Delsarte–Yudin bounds for 16 particles on the sphere S³ with the flat-topped repulsion exp(−(r/1.2)³)

N = 16 classical particles lie on the unit sphere in ℝ⁴, and r is the chord between two. The energy E sums exp(−(r/1.2)³) over all 120 pairs, and E₀ is its minimum. Particles may coincide.

Bounds, including those on the energy's second difference in N, are rounded outwards (lower ones down, upper ones up). Gaps and the slack on the trial come from the printed bounds.

Write exp(−(r/1.2)³) as f(t), with t = x·y = 1 − r²/2. The zonal polynomials of S³ are P₁ = t, P₂ = (4t² − 1)/3, P₃ = 2t³ − t, P₄ = (16t⁴ − 12t² + 1)/5, P₅ = (16t⁵ − 16t³ + 3t)/3, … By the addition theorem, each structure factor S_k = 1 + (1/8) Σ_pairs P_k(t) is a sum of squares. For h = Σ c_k P_k,
E = 128 c₀ − 8 h(1) + Σ_pairs (f − h) + 8 Σ_(k≥1) c_k S_k,
so E₀ ≥ 128 c₀ − 8 h(1) if h ≤ f and c₁, c₂, … ≥ 0. Numerically f = 0.296 + 0.517 P₁ + 0.274 P₂ + 0.0116 P₃ − 0.0535 P₄ − 0.0297 P₅ − 0.00869 P₆ + … The negative P₄ term rules out h = f.

Linear programs find h, and interval arithmetic proves h ≤ f. The dual optimum (uncertified) gives a particle w partners at each contact point t, and its first negative S_k shows the least degree worth trying next.
degree | t (w) with w ≥ 0.01 | f(t) | lower bound | next S_k ≤ −0.002 (k ≤ 20) | seconds
1 | −0.067 (15) | 0.165 | 19.77 | S₂ = −3.9 | 0.04
2 | −1 (2.3), 0.051 (12), 1 (0.67) | 0.01, 0.22, 1 | 26.7937 | S₃ = −1.2 | 0.03
3 | −1 (2), 0 (12), 1 (1) | 0.01, 0.195, 1 | 26.8375071 | – | 0.07

The best of 300 descents puts the particles on 8 sites, to within r = 0.02: 8 sites holding 2. Pairs of sites lie at t = −1 (×4), 0 (×24). Its S_k start 0, 0, 0, 6.4, 0, 2.3. Its verified energy gives 26.8375071 ≤ E₀ ≤ 26.8375072. Random positions average 35.465, so the correlation energy (the amount that the upper bound saves) is 8.627. Relative to the correlation energy, the gap is 82% at degree 1, 0.51% at 2 and under 0.0001% at 3.

A short certificate is exactly
h = 0.272167 + 0.48645 P₁ + 0.23271 P₂ + 0.00867 P₃,
with h ≤ f proved on 26 subintervals. It has h(1) = 0.999997 against f(1) = 1, so E₀ ≥ 26.837400. Its slack on the trial is 0.000107. From unrounded values, the S_k supply under 0.1% of that. The table shares out the rest, assigning the trial's pairs to the nearest local minimum of f − h.
t | P₁, P₂, P₃ | f | h | pairs | share of slack
−1 | −1, 1, −1 | 0.009758 | 0.009757 | 16 | 20.5%
0 | 0, −0.333, 0 | 0.194598 | 0.194597 | 96 | 57.1%
1 | 1, 1, 1 | 1.000000 | 0.999997 | 8 | 22.4%

The same h gives E₀ ≥ 0.1360835N² − 0.4999985N for every N.
N | lower | trial's sites × occupancy | upper
14 | 19.672 | 6×2 + 2×1 | 19.928
15 | 23.118 | 7×2 + 1×1 | 23.281
16 | 26.837400 | 8×2 | 26.8375072
17 | 30.828 | 1×3 + 7×2 | 31.034
18 | 35.091 | 2×3 + 6×2 | 35.409
With the best bounds for 16, this puts E₀(17) − 2E₀(16) + E₀(15) between 0.27 and 0.64.

Must particles come close? If all pairs have r ≥ r₀, h ≤ f is only needed there, and degree 20 gives E ≥ 26.83951 for r₀ = 0.02. That exceeds the upper bound, so every ground state has a pair with r < 0.02.